Which types of cubic operator raise the lower bound

Example 1: the anion C₂H₃N₂⁻ (SMILES C1=NN[CH-]1) with its C1–N2 bond stretched to 1.60 Å, in the valence orbitals of 6-31G

The anion C₂H₃N₂⁻ (SMILES C1=NN[CH-]1, with its heavy atoms numbered from the left), with its C1–N2 bond stretched from 1.36 to 1.60 Å. Its nuclei are fixed at these points, in Å:
C1 0.034 0.157 −1.051
N2 0.053 −1.118 −0.087
N3 −0.129 −0.125 0.961
C4 −0.004 0.953 0.053
H5 −0.033 0.233 −2.123
H6 0.559 −0.201 1.718
H7 −0.174 2.008 0.276
We keep 22 electrons in 19 localized RHF/6-31G valence orbitals, freeze 8 core electrons and leave out everything beyond the span of the intrinsic atomic orbitals (built on a minimal ANO-RCC basis). Filled in Hartree–Fock: 1 = σ(C1–N2), 2 = σ(C1–C4), 3 = π(C1–C4), 4 = σ(C1–H5), 5 = sp(N2), 6 = p(N2), 7 = σ(N2–N3), 8 = sp(N3), 9 = σ(N3–C4), 10 = σ(N3–H6), 11 = σ(C4–H7). Empty: 12 = σ*(C1–N2), 13 = σ*(C1–C4), 14 = π*(C1–C4), 15 = σ*(C1–H5), 16 = σ*(N2–N3), 17 = σ*(N3–C4), 18 = σ*(N3–H6), 19 = σ*(C4–H7).

H is the Hamiltonian in these orbitals, defined by its integrals rounded to doubles, and E₀ is its lowest singlet energy, in this finite basis and not the continuum. Energies are in millihartree, measured from the Hartree–Fock energy, rounded to −186.07376 hartree. Hartree–Fock means the solution that our iterations reach, which need not be the lowest. Bounds are proved, rounding errors included, and other numbers are only computed. The bounds are rounded outwards, and the windows between them come from the printed numbers, as do percentages. A solve can stop short of its optimum, usually by under 0.1 millihartree, so two solves of the same program can differ slightly.

A lower bound L comes from a semidefinite program that writes H − L as a sum of squares, plus terms that vanish at this electron number and spin. The P, Q and G conditions supply the squares O†O in which O is a sum of terms a_p a_q (P), of terms a†_p a†_q (Q), or of terms a†_p a_q and a constant (G). The T2′ condition supplies (C + u)†(C + u) + (C + v)(C + v)†, whose three-body parts cancel. Here C is a sum of cubic terms a†_p a_q a_r, and u and v are sums of single annihilators. We use the doublet part of T2′, in which C has spin ½ and is a sum of terms E_pq a_r, where E_pq = a†_p↑ a_q↑ + a†_p↓ a_q↓. The dual program minimizes the energy over one- and two-electron density matrices that give the vanishing terms a zero mean and no allowed square a negative one. No real state need have these relaxed density matrices. A square's mean is a quadratic form in its coefficients, so each condition says that this form's matrix has no negative eigenvalue. To write it, we normal-order the terms with respect to Hartree–Fock, and count distinct products of spin-orbital operators as orthonormal.

An upper bound comes from a trial state, for which we try two or more choices of orbitals and starting point, suggested by a rough solve with T2′, and keep the most promising. Apart from the bound, we compute the state's second-order perturbation correction, from a random sample of its terms if there are too many to sum.

A selected-CI trial state of about 1 million determinants in localized orbitals gives E₀ ≤ −263.2, and second-order perturbation theory would lower its energy by 0.75. P, Q and G give E₀ ≥ −352.4, so the window between the bounds is 89.2 wide.

The whole T2′ matrix has rows for 19³ = 6859 index triples pqr. It gives E₀ ≥ −267.5, a window of 4.3. We now build it up by type, with u and v ranging over all orbitals. We sort the orbitals into classes: π = 3 (filled π); Π = 14 (empty π); f = 1, 2, 4–11 (other filled); e = 12, 13, 15–19 (other empty). A pattern such as e†πe stands for the terms a†_p a_q a_r with p in e, one of q and r in π and the other in e, and ∗ is any orbital. Each round tries adding each of several patterns, and keeps the one that gains most per new triple. We stop after 11 rounds, or sooner if we have 94% of the whole matrix's gain or fewer than three candidates.

Before trying a change, we find the lowest and the fifth-lowest eigenvalue of the enlarged T2′ matrix at the present relaxed density matrices, in thousandths. A negative eigenvalue is a violation, and any above −0.05 is shown as 0.

We consider the patterns with at most one ∗. A round's candidates are those that hold under 45% of all triples and would add something, counting as one any that would add the same triples. If that makes 20 or more, we cut them down to those that would add at least 10% to our triples, or at least 2% of all triples. If there are more than twelve candidates, we make a quick estimate of the lowest eigenvalue with each, and try the seven with the lowest ratio of that to (new triples)^0.6, and four others at random.

Round 1. We try 11 of the 66 candidates.
pattern | new triples | lowest eigenvalue | fifth
π†Πe | 14 | 0 | 0
π†fe | 140 | −4.5 | −0.1
Π†fe | 140 | −4.5 | −2.3
f†πe | 140 | 0 | 0
f†Πf | 200 | −5.3 | −2.0
f†ee | 490 | −12.8 | −5.9
e†πΠ | 14 | 0 | 0
e†ff | 700 | −13.2 | −6.8
∗†Πf | 380 | −6.4 | −2.4
∗†ff | 1900 | −19.4 | −10.9
∗†ee | 931 | −14.2 | −7.4
Gains (here and below, from the unrounded bounds), largest first: ∗†ff 16.2, ∗†ee 11.4, f†ee 9.2, e†ff 6.1, Π†fe 0.33, ∗†Πf 0.24, f†Πf 0.18, π†fe 0.15, π†Πe 0.00, f†πe 0.00, e†πΠ 0.00.
We add f†ee, which makes 490 triples and gives E₀ ≥ −343.1, a window of 79.9.

Round 2, with f†ee. We try 11 of the 38 candidates.
pattern | new triples | lowest eigenvalue | fifth
π†e∗ | 217 | −8.7 | −2.8
Π†fe | 140 | −5.3 | −3.1
Π†e∗ | 217 | −5.9 | −4.9
f†Πe | 140 | −12.7 | −4.7
f†Π∗ | 370 | −13.5 | −6.8
e†πe | 98 | −2.2 | −1.0
e†ff | 700 | −4.7 | −1.3
e†fe | 980 | −12.6 | −9.0
e†ee | 343 | −3.6 | −2.6
e†e∗ | 1519 | −13.9 | −10.5
∗†Πe | 266 | −15.5 | −6.4
Gains, largest first: e†e∗ 23.3, e†fe 20.1, ∗†Πe 19.6, f†Π∗ 12.4, f†Πe 9.2, π†e∗ 7.0, Π†e∗ 5.9, Π†fe 2.6, e†ff 1.8, e†ee 1.4, e†πe 0.35.
We add ∗†Πe, which makes 756 triples and gives E₀ ≥ −323.6, a window of 60.4.

Round 3, with f†ee and ∗†Πe. We try 11 of the 33 candidates.
pattern | new triples | lowest eigenvalue | fifth
π†e∗ | 203 | −3.8 | −1.8
Π†fe | 140 | −3.6 | −1.8
f†πe | 140 | −2.8 | −1.4
f†π∗ | 370 | −6.4 | −4.0
f†Πf | 200 | −5.1 | −2.6
f†Π∗ | 230 | −9.5 | −4.2
f†e∗ | 1540 | −10.9 | −8.4
e†πe | 98 | −3.4 | −1.8
e†fe | 980 | −10.7 | −7.8
∗†Πf | 380 | −6.6 | −2.9
∗†ee | 441 | −7.2 | −4.0
Gains, largest first: f†e∗ 14.9, e†fe 12.9, f†Π∗ 5.5, ∗†ee 4.8, f†π∗ 3.4, ∗†Πf 3.1, π†e∗ 2.2, f†Πf 1.7, Π†fe 0.95, f†πe 0.72, e†πe 0.52.
We add f†Π∗, which makes 986 triples and gives E₀ ≥ −318.0, a window of 54.8.

Round 4, with f†ee, ∗†Πe and f†Π∗. We try 11 of the 30 candidates.
pattern | new triples | lowest eigenvalue | fifth
π†ff | 100 | −4.1 | −0.3
π†f∗ | 280 | −7.0 | −2.1
f†πf | 200 | −5.5 | −1.2
f†πe | 140 | −5.0 | −3.0
f†π∗ | 350 | −7.6 | −3.9
f†e∗ | 1540 | −11.0 | −9.3
e†πf | 140 | −1.6 | −1.0
e†Πf | 140 | −0.8 | −0.3
∗†πf | 380 | −7.3 | −2.7
∗†πe | 266 | −5.3 | −4.0
∗†ee | 441 | −7.3 | −5.0
Gains, largest first: f†e∗ 17.7, ∗†ee 6.4, ∗†πe 3.4, f†π∗ 2.9, π†f∗ 2.8, ∗†πf 2.3, f†πe 1.8, f†πf 0.77, π†ff 0.57, e†Πf 0.38, e†πf 0.26.
We add ∗†ee, which makes 1427 triples and gives E₀ ≥ −311.6, a window of 48.4.

Round 5, with f†ee, ∗†Πe, f†Π∗ and ∗†ee. We try 11 of the 26 candidates.
pattern | new triples | lowest eigenvalue | fifth
π†f∗ | 280 | −7.1 | −3.1
π†e∗ | 154 | −3.9 | −2.2
f†πf | 200 | −5.0 | −1.1
f†πe | 140 | −4.4 | −2.8
f†π∗ | 350 | −7.2 | −3.8
f†ff | 1000 | −7.5 | −5.6
e†π∗ | 259 | −4.0 | −2.2
e†Π∗ | 161 | −2.9 | −1.5
∗†πf | 380 | −6.9 | −2.7
∗†Πf | 180 | −4.1 | −1.7
∗†ff | 1900 | −16.4 | −9.8
Gains, largest first: ∗†ff 15.8, f†ff 6.0, π†f∗ 4.2, ∗†Πf 2.8, f†π∗ 2.8, ∗†πf 2.5, f†πe 1.8, π†e∗ 1.4, e†π∗ 1.3, e†Π∗ 1.1, f†πf 0.79.
We add ∗†Πf, which makes 1607 triples and gives E₀ ≥ −308.8, a window of 45.6.

Round 6, with f†ee, ∗†Πe, f†Π∗, ∗†ee and ∗†Πf. We try 11 of the 23 candidates.
pattern | new triples | lowest eigenvalue | fifth
π†f∗ | 260 | −5.8 | −2.2
π†e∗ | 154 | −4.1 | −2.3
f†πf | 200 | −5.1 | −0.9
f†πe | 140 | −4.4 | −2.2
f†π∗ | 350 | −7.9 | −2.9
f†ff | 1000 | −7.7 | −5.3
f†f∗ | 2600 | −14.3 | −12.7
e†π∗ | 259 | −4.4 | −1.5
∗†πf | 380 | −6.6 | −2.3
∗†πe | 266 | −5.6 | −3.2
∗†fe | 2660 | −14.8 | −11.9
Gains, largest first: ∗†fe 27.1, f†f∗ 25.2, f†ff 6.3, ∗†πe 3.4, f†π∗ 2.8, π†f∗ 2.4, π†e∗ 2.1, ∗†πf 1.9, f†πe 1.8, e†π∗ 1.5, f†πf 0.81.
We add π†e∗, which makes 1761 triples and gives E₀ ≥ −306.6, a window of 43.4.

Round 7, with f†ee, ∗†Πe, f†Π∗, ∗†ee, ∗†Πf and π†e∗. We try 11 of the 20 candidates.
pattern | new triples | lowest eigenvalue | fifth
Π†fe | 140 | −1.7 | −0.7
f†πf | 200 | −4.6 | −0.7
f†πe | 140 | −3.6 | −2.2
f†π∗ | 350 | −5.0 | −2.6
f†ff | 1000 | −7.3 | −5.3
f†fe | 1400 | −11.5 | −9.3
e†π∗ | 259 | −3.9 | −1.2
e†ff | 700 | −8.4 | −4.7
∗†πf | 380 | −6.1 | −1.8
∗†ff | 1900 | −15.1 | −10.0
∗†fe | 2520 | −14.1 | −11.5
Gains, largest first: ∗†fe 24.9, f†fe 20.4, ∗†ff 18.0, e†ff 7.2, f†ff 6.7, f†π∗ 2.3, f†πe 1.5, ∗†πf 1.5, e†π∗ 1.2, f†πf 0.65, Π†fe 0.63.
We add f†fe, which makes 3161 triples and gives E₀ ≥ −286.2, a window of 23.0.

Round 8, with f†ee, ∗†Πe, f†Π∗, ∗†ee, ∗†Πf, π†e∗ and f†fe. We try 11 of the 18 candidates.
pattern | new triples | lowest eigenvalue | fifth
Π†fe | 140 | −1.1 | −0.4
Π†f∗ | 260 | −1.4 | −0.8
f†πf | 200 | −2.7 | −0.5
f†πe | 140 | −3.2 | −1.1
f†π∗ | 350 | −3.6 | −1.7
e†πf | 140 | −1.5 | −0.5
e†π∗ | 259 | −5.1 | −1.3
e†ff | 700 | −5.3 | −3.6
e†fe | 980 | −4.8 | −2.2
∗†πf | 380 | −3.9 | −1.3
∗†πe | 252 | −3.5 | −1.3
Gains, largest first: e†ff 6.3, e†fe 3.9, f†π∗ 1.9, e†π∗ 1.9, ∗†πe 1.9, Π†f∗ 1.8, ∗†πf 1.8, f†πe 1.3, e†πf 0.64, Π†fe 0.61, f†πf 0.56.
We add f†πe, which makes 3301 triples and gives E₀ ≥ −285.0, a window of 21.8.

Round 9, with f†ee, ∗†Πe, f†Π∗, ∗†ee, ∗†Πf, π†e∗, f†fe and f†πe. We try 11 of the 16 candidates.
pattern | new triples | lowest eigenvalue | fifth
f†πf | 200 | −2.4 | −0.4
f†π∗ | 210 | −2.4 | −0.4
f†ff | 1000 | −6.2 | −3.5
f†f∗ | 1200 | −6.4 | −3.6
e†πf | 140 | −1.3 | −0.5
e†π∗ | 259 | −4.5 | −1.1
e†ff | 700 | −5.4 | −3.4
e†f∗ | 1820 | −6.0 | −4.3
∗†πf | 380 | −3.9 | −1.3
∗†ff | 1900 | −8.9 | −5.3
∗†fe | 1120 | −5.4 | −2.3
Gains, largest first: ∗†ff 9.6, e†f∗ 8.9, e†ff 6.2, ∗†fe 4.4, f†f∗ 3.4, f†ff 2.9, e†π∗ 1.9, ∗†πf 1.9, e†πf 0.69, f†π∗ 0.65, f†πf 0.60.
We add e†ff, which makes 4001 triples and gives E₀ ≥ −278.7, a window of 15.5.

Round 10, with f†ee, ∗†Πe, f†Π∗, ∗†ee, ∗†Πf, π†e∗, f†fe, f†πe and e†ff. We try 11 of the 15 candidates.
pattern | new triples | lowest eigenvalue | fifth
Π†fe | 140 | −1.2 | −0.2
Π†f∗ | 260 | −2.5 | −1.4
Π†e∗ | 154 | −1.2 | −0.4
f†πf | 200 | −1.9 | −0.3
f†π∗ | 210 | −2.0 | −0.3
f†ff | 1000 | −2.6 | −1.3
e†πf | 140 | −1.4 | −0.6
e†π∗ | 259 | −3.7 | −1.2
e†fe | 980 | −1.2 | −0.5
∗†πf | 380 | −3.2 | −1.5
∗†fe | 1120 | −1.3 | −0.7
Gains, largest first: Π†f∗ 2.8, ∗†fe 2.5, ∗†πf 2.3, e†fe 2.0, e†π∗ 1.9, f†ff 1.7, Π†e∗ 0.80, e†πf 0.76, f†π∗ 0.61, f†πf 0.55, Π†fe 0.50.
We add Π†f∗, which makes 4261 triples and gives E₀ ≥ −276.0, a window of 12.8.

Round 11, with f†ee, ∗†Πe, f†Π∗, ∗†ee, ∗†Πf, π†e∗, f†fe, f†πe, e†ff and Π†f∗.
pattern | new triples | lowest eigenvalue | fifth
f†πf | 200 | −1.3 | −0.1
f†π∗ | 210 | −1.4 | −0.2
f†ff | 1000 | −1.9 | −0.8
f†f∗ | 1200 | −2.0 | −1.1
e†πf | 140 | −0.7 | −0.4
e†π∗ | 259 | −2.8 | −0.8
e†fe | 980 | −0.6 | −0.5
e†f∗ | 1120 | −1.0 | −0.7
e†e∗ | 1078 | −1.1 | −0.6
∗†πf | 360 | −2.1 | −0.7
∗†ff | 1100 | −1.9 | −1.0
Gains, largest first: e†f∗ 2.4, f†f∗ 2.1, ∗†ff 2.0, e†e∗ 1.9, e†π∗ 1.7, f†ff 1.7, e†fe 1.7, ∗†πf 1.5, e†πf 0.72, f†π∗ 0.47, f†πf 0.42.
We add e†π∗, which makes 4520 triples and gives E₀ ≥ −274.2, a window of 11.0.

So 66% of the triples gain 78.2 of the possible 84.9, or 92%.

Example 2: azetidine with its C4–H11 bond stretched to 1.45 Å, in the valence orbitals of 6-31G

The definitions and methods carry over from above, with every symbol now referring to this example.

Azetidine (C₃H₇N, SMILES C1CNC1, with its heavy atoms numbered from the left), with its C4–H11 bond stretched from 1.09 to 1.45 Å. Its nuclei are fixed at these points, in Å:
C1 −0.031 −1.075 0.014
C2 0.05 0.046 1.059
N −0.181 1.03 −0.001
C4 0.082 0.033 −1.042
H5 0.773 −1.807 0.031
H6 −0.99 −1.583 0.003
H7 −0.729 0.062 1.824
H8 1.03 0.111 1.547
H9 0.418 1.847 0.002
H10 1.076 0.091 −1.5
H11 −0.922 0.041 −2.088
We keep 24 electrons in 23 localized RHF/6-31G valence orbitals, freeze 8 core electrons and leave out everything beyond the span of the intrinsic atomic orbitals (built on a minimal ANO-RCC basis). Filled in Hartree–Fock: 1 = σ(C1–C2), 2 = σ(C1–C4), 3 = σ(C1–H5), 4 = σ(C1–H6), 5 = σ(C2–N), 6 = σ(C2–H7), 7 = σ(C2–H8), 8 = sp(N), 9 = σ(N–C4), 10 = σ(N–H9), 11 = σ(C4–H10), 12 = σ(C4–H11). Empty: 13 = σ*(C1–C2), 14 = σ*(C1–C4), 15 = σ*(C1–H5), 16 = σ*(C1–H6), 17 = σ*(C2–N), 18 = σ*(C2–H7), 19 = σ*(C2–H8), 20 = σ*(N–C4), 21 = σ*(N–H9), 22 = σ*(C4–H10), 23 = σ*(C4–H11).

Energies are in millihartree, measured from the Hartree–Fock energy, rounded to −171.94785 hartree.

A selected-CI trial state of about 1 million determinants in localized orbitals gives E₀ ≤ −275.9, and second-order perturbation theory would lower its energy by 1.3. P, Q and G give E₀ ≥ −384.5, so the window between the bounds is 108.6 wide.

The whole T2′ matrix has rows for 23³ = 12167 index triples pqr. It gives E₀ ≥ −279.8, a window of 3.9. We now build it up by type, with u and v ranging over all orbitals. We sort the orbitals into classes: c = 12, 23 (most correlated, with an occupation in the trial state more than 0.04 from Hartree–Fock's); f = 1–11 (other filled); e = 13–22 (other empty). A pattern such as e†ce stands for the terms a†_p a_q a_r with p in e, one of q and r in c and the other in e. Each round tries adding each of several patterns, and keeps the one that gains most.

We consider the patterns with a class for every index. If there are more than twelve candidates, we make a quick estimate of the lowest eigenvalue with each, and try the seven with the lowest estimates, and four others at random.

Round 1. We try 11 of the 18 candidates.
pattern | new triples | lowest eigenvalue | fifth
c†cc | 8 | 0 | 0
c†ff | 242 | 0 | 0
c†ee | 200 | 0 | 0
f†cc | 44 | −2.4 | 0
f†ff | 1331 | −7.1 | −5.2
f†fe | 2420 | −12.4 | −10.4
f†ee | 1100 | −24.6 | −14.1
e†cf | 440 | 0 | 0
e†ff | 1210 | −23.0 | −14.5
e†fe | 2200 | −13.1 | −9.9
e†ee | 1000 | −6.1 | −4.7
Gains (here and below, from the unrounded bounds), largest first: f†ee 32.6, e†ff 30.0, f†fe 24.7, e†fe 22.0, f†ff 1.3, e†ee 0.34, f†cc 0.07, c†cc 0.00, c†ff 0.00, c†ee 0.00, e†cf 0.00.
We add f†ee, which makes 1100 triples and gives E₀ ≥ −351.9, a window of 76.0.

Round 2, with f†ee. We try 11 of the 17 candidates.
pattern | new triples | lowest eigenvalue | fifth
c†cc | 8 | −16.9 | 0
c†cf | 88 | −6.3 | −2.5
c†fe | 440 | −6.4 | −4.5
c†ee | 200 | −6.1 | −2.1
f†ce | 440 | −14.1 | −5.9
f†ff | 1331 | −11.8 | −9.1
f†fe | 2420 | −10.9 | −9.4
e†cf | 440 | −3.5 | −1.0
e†ff | 1210 | −8.4 | −2.9
e†fe | 2200 | −15.0 | −11.8
e†ee | 1000 | −5.9 | −4.5
Gains, largest first: e†fe 23.7, f†fe 15.9, f†ff 10.5, f†ce 9.9, e†ff 6.8, c†ee 4.3, c†cf 4.1, e†ee 3.1, c†cc 2.8, c†fe 2.4, e†cf 1.8.
We add e†fe, which makes 3300 triples and gives E₀ ≥ −328.2, a window of 52.3.

Round 3, with f†ee and e†fe. We try 11 of the 16 candidates.
pattern | new triples | lowest eigenvalue | fifth
c†cc | 8 | −12.0 | 0
c†ce | 80 | −2.7 | −1.4
c†fe | 440 | −4.4 | −2.9
f†cc | 44 | −2.7 | −0.7
f†cf | 484 | −5.2 | −2.7
f†ce | 440 | −7.6 | −2.7
f†ff | 1331 | −6.4 | −4.7
f†fe | 2420 | −5.2 | −4.3
e†cf | 440 | −3.5 | −1.3
e†ce | 400 | −3.7 | −2.5
e†ff | 1210 | −8.0 | −4.9
Gains, largest first: f†fe 9.4, f†ce 7.7, e†ff 7.0, f†ff 6.2, e†cf 3.5, c†ce 3.1, c†cc 2.7, c†fe 2.7, f†cf 2.2, e†ce 2.2, f†cc 1.2.
We add f†fe, which makes 5720 triples and gives E₀ ≥ −318.9, a window of 43.0.

Round 4, with f†ee, e†fe and f†fe. We try 11 of the 15 candidates.
pattern | new triples | lowest eigenvalue | fifth
c†cc | 8 | −12.1 | −0.2
c†ce | 80 | −2.2 | −1.1
c†ff | 242 | −2.7 | −0.8
c†fe | 440 | −3.7 | −2.8
c†ee | 200 | −3.8 | −0.9
f†cc | 44 | −2.7 | −1.1
f†cf | 484 | −4.9 | −2.5
f†ce | 440 | −6.6 | −2.7
f†ff | 1331 | −3.9 | −2.6
e†cc | 40 | −1.1 | −0.4
e†cf | 440 | −3.6 | −1.7
Gains, largest first: f†ce 8.2, e†cf 5.0, f†ff 4.7, c†ee 3.7, c†cc 3.4, c†fe 3.3, f†cf 3.2, c†ce 3.1, c†ff 1.9, f†cc 1.4, e†cc 0.67.
We add f†ce, which makes 6160 triples and gives E₀ ≥ −310.7, a window of 34.8.

Round 5, with f†ee, e†fe, f†fe and f†ce. We try 11 of the 14 candidates.
pattern | new triples | lowest eigenvalue | fifth
c†cc | 8 | −13.7 | −0.3
c†ce | 80 | −2.6 | −1.3
c†ff | 242 | −0.6 | −0.3
c†fe | 440 | −3.7 | −2.3
c†ee | 200 | −3.5 | −0.8
f†cc | 44 | −3.1 | −1.1
f†cf | 484 | −5.1 | −2.4
f†ff | 1331 | −3.4 | −2.2
e†cc | 40 | −1.7 | −0.4
e†ce | 400 | −6.7 | −2.1
e†ee | 1000 | −2.2 | −1.6
Gains, largest first: c†cc 5.2, e†ee 4.9, c†ee 4.1, f†ff 3.9, c†ce 3.6, f†cf 2.5, e†ce 2.5, c†fe 2.4, f†cc 1.8, e†cc 0.79, c†ff 0.78.
We add c†cc, which makes 6168 triples and gives E₀ ≥ −305.5, a window of 29.6.

Round 6, with f†ee, e†fe, f†fe, f†ce and c†cc. We try 11 of the 13 candidates.
pattern | new triples | lowest eigenvalue | fifth
c†cf | 88 | −3.2 | −1.2
c†ce | 80 | −2.1 | −1.4
c†fe | 440 | −3.3 | −2.2
c†ee | 200 | −3.0 | −0.5
f†cc | 44 | −3.5 | −1.1
f†cf | 484 | −10.6 | −2.4
f†ff | 1331 | −4.0 | −2.3
e†cc | 40 | −1.4 | −0.4
e†ce | 400 | −8.2 | −2.1
e†ff | 1210 | −2.8 | −1.6
e†ee | 1000 | −3.4 | −1.5
Gains, largest first: e†ff 6.7, e†ee 5.0, f†ff 4.5, c†ce 3.5, c†ee 2.6, f†cf 2.6, f†cc 2.4, c†cf 2.3, e†ce 2.1, c†fe 1.9, e†cc 1.0.
We add e†ff, which makes 7378 triples and gives E₀ ≥ −298.7, a window of 22.8.

Round 7, with f†ee, e†fe, f†fe, f†ce, c†cc and e†ff.
pattern | new triples | lowest eigenvalue | fifth
c†cf | 88 | −3.0 | −1.3
c†ce | 80 | −2.3 | −1.3
c†ff | 242 | −2.2 | −0.3
c†fe | 440 | −3.1 | −2.1
c†ee | 200 | −2.8 | −0.5
f†cc | 44 | −2.5 | −1.2
f†cf | 484 | −9.7 | −2.3
f†ff | 1331 | −4.4 | −2.1
e†cc | 40 | −1.9 | −0.9
e†cf | 440 | −1.8 | −0.7
e†ce | 400 | −6.0 | −2.1
e†ee | 1000 | −3.2 | −1.8
Gains, largest first: f†ff 4.0, e†ee 3.6, c†ce 3.2, c†cf 2.8, c†ee 2.6, e†cf 2.5, f†cf 2.1, f†cc 2.0, c†ff 1.6, c†fe 1.6, e†ce 1.5, e†cc 1.3.
We add f†ff, which makes 8709 triples and gives E₀ ≥ −294.7, a window of 18.8.

Round 8, with f†ee, e†fe, f†fe, f†ce, c†cc, e†ff and f†ff.
pattern | new triples | lowest eigenvalue | fifth
c†cf | 88 | −3.2 | −1.1
c†ce | 80 | −1.5 | −1.1
c†ff | 242 | −1.4 | −0.2
c†fe | 440 | −3.2 | −1.4
c†ee | 200 | −2.6 | −0.6
f†cc | 44 | −2.2 | −1.1
f†cf | 484 | −7.8 | −1.2
e†cc | 40 | −1.9 | −0.8
e†cf | 440 | −1.5 | −0.5
e†ce | 400 | −5.1 | −1.5
e†ee | 1000 | −2.9 | −0.9
Gains, largest first: c†ce 3.3, e†ee 2.9, c†ee 2.6, c†cf 2.5, e†cf 2.5, f†cf 1.8, c†fe 1.6, f†cc 1.6, e†ce 1.5, c†ff 1.3, e†cc 1.1.
We add c†ce, which makes 8789 triples and gives E₀ ≥ −291.4, a window of 15.5.

Round 9, with f†ee, e†fe, f†fe, f†ce, c†cc, e†ff, f†ff and c†ce.
pattern | new triples | lowest eigenvalue | fifth
c†cf | 88 | −2.3 | −1.0
c†ff | 242 | −1.3 | −0.1
c†fe | 440 | −2.9 | −0.9
c†ee | 200 | −2.8 | −0.6
f†cc | 44 | −2.4 | −0.9
f†cf | 484 | −4.9 | −0.6
e†cc | 40 | −1.5 | −0.7
e†cf | 440 | −1.2 | −0.5
e†ce | 400 | −2.4 | −0.9
e†ee | 1000 | −2.6 | −0.7
Gains, largest first: c†ee 2.9, e†ee 2.5, e†cf 2.1, c†cf 1.9, f†cc 1.6, c†ff 1.4, c†fe 1.4, f†cf 1.4, e†ce 1.1, e†cc 0.83.
We add c†ee, which makes 8989 triples and gives E₀ ≥ −288.6, a window of 12.7.

Round 10, with f†ee, e†fe, f†fe, f†ce, c†cc, e†ff, f†ff, c†ce and c†ee.
pattern | new triples | lowest eigenvalue | fifth
c†cf | 88 | −2.1 | −0.8
c†ff | 242 | −0.5 | −0.1
c†fe | 440 | −2.7 | −0.9
f†cc | 44 | −2.3 | −0.5
f†cf | 484 | −4.4 | −0.3
e†cc | 40 | −1.2 | −0.2
e†cf | 440 | −0.4 | −0.2
e†ce | 400 | −2.0 | −0.7
e†ee | 1000 | −2.7 | −0.6
Gains, largest first: e†ee 2.6, c†cf 1.9, c†fe 1.3, f†cc 1.3, f†cf 1.2, e†cf 1.1, e†ce 0.96, c†ff 0.93, e†cc 0.48.
We add e†ee, which makes 9989 triples and gives E₀ ≥ −286.0, a window of 10.1.

So 82% of the triples gain 98.5 of the possible 104.7, or 94%.